Slicing a valley into transverse oscillators

A particle in two dimensions has H = −∇² + V with V = x²/2 + (4x⁴ + 1)²y² (ħ²/2m = 1). E₀ is its lowest energy. Bound E₀ from below by solving for y at fixed x, and from above by a trial state.

Bounds are rounded outwards (lower ones down, upper ones up). Gaps and percentages come from the rounded numbers as printed.

At fixed x the y oscillator has energy at least 4x⁴ + 1. So E₀ is at least the lowest level of a particle on the line, for which now V = 4x⁴ + x²/2 + 1. Its ground state is even, so work on x > 0. For real W(x), integrating ‖ψ′ + Wψ‖² by parts gives H = A†A + U, with A = d/dx + W and U = V + W′ − W² (W(0) = 0 leaves no boundary term). As A†A ≥ 0, E₀ ≥ inf U, and a number lies under U if the difference can be written with no negative term.

With W = ax, U = 4x⁴ + (1/2 − a²)x² + a + 1, and inf U is largest near a = 1.69. For W = 3x/2,
  W′ = 3/2 and W² = 9x²/4
  U = 4x⁴ − 7x²/4 + 5/2
  U − 9/4 = 4x⁴ − 7x²/4 + 1/4 = 4(x² − 1/4)² + x²/4 ≥ 0
so E₀ ≥ 9/4 = 2.25.

With W = bx² + ax, U = (4 − b²)x⁴ − 2abx³ + (1/2 − a²)x² + 2bx + a + 1, and inf U is largest near a = 1.62 and b = 0.666. For W = 4x²/5 + 8x/5,
  W′ = 8x/5 + 8/5 and W² = 16x⁴/25 + 64x³/25 + 64x²/25
  U = 84x⁴/25 − 64x³/25 − 103x²/50 + 8x/5 + 13/5
  U − 13/5 = 84x⁴/25 − 64x³/25 − 103x²/50 + 8x/5 = x(x − 3/4)²(84x/25 + 539/260) + (529/1300)x(x − 95/92)² ≥ 0
so E₀ ≥ 13/5 = 2.6.

Upper bound, in the plane. Under ψ², let x and y be independent Gaussians with variances α and β, and means 0. The Gaussian has ⟨H⟩ = 1/(4α) + 1/(4β) + α/2 + β(1680α⁴ + 24α² + 1), and α = 1/6 and β = 1/3 give E₀ ≤ 3/2 + 3/4 + 1/12 + 80/81 = 269/81 < 3.33.

So 2.60 ≤ E₀ ≤ 3.33, a gap of 25% of the zero-point energy. Numerically (uncertified) E₀ ≈ 2.947. On the same scale the lower bounds 2.25 and 2.60 miss it by 24% and 12%, and the upper by 13%. The problem on the line has its level near 2.795, so slicing causes 44% of the best lower bound's miss.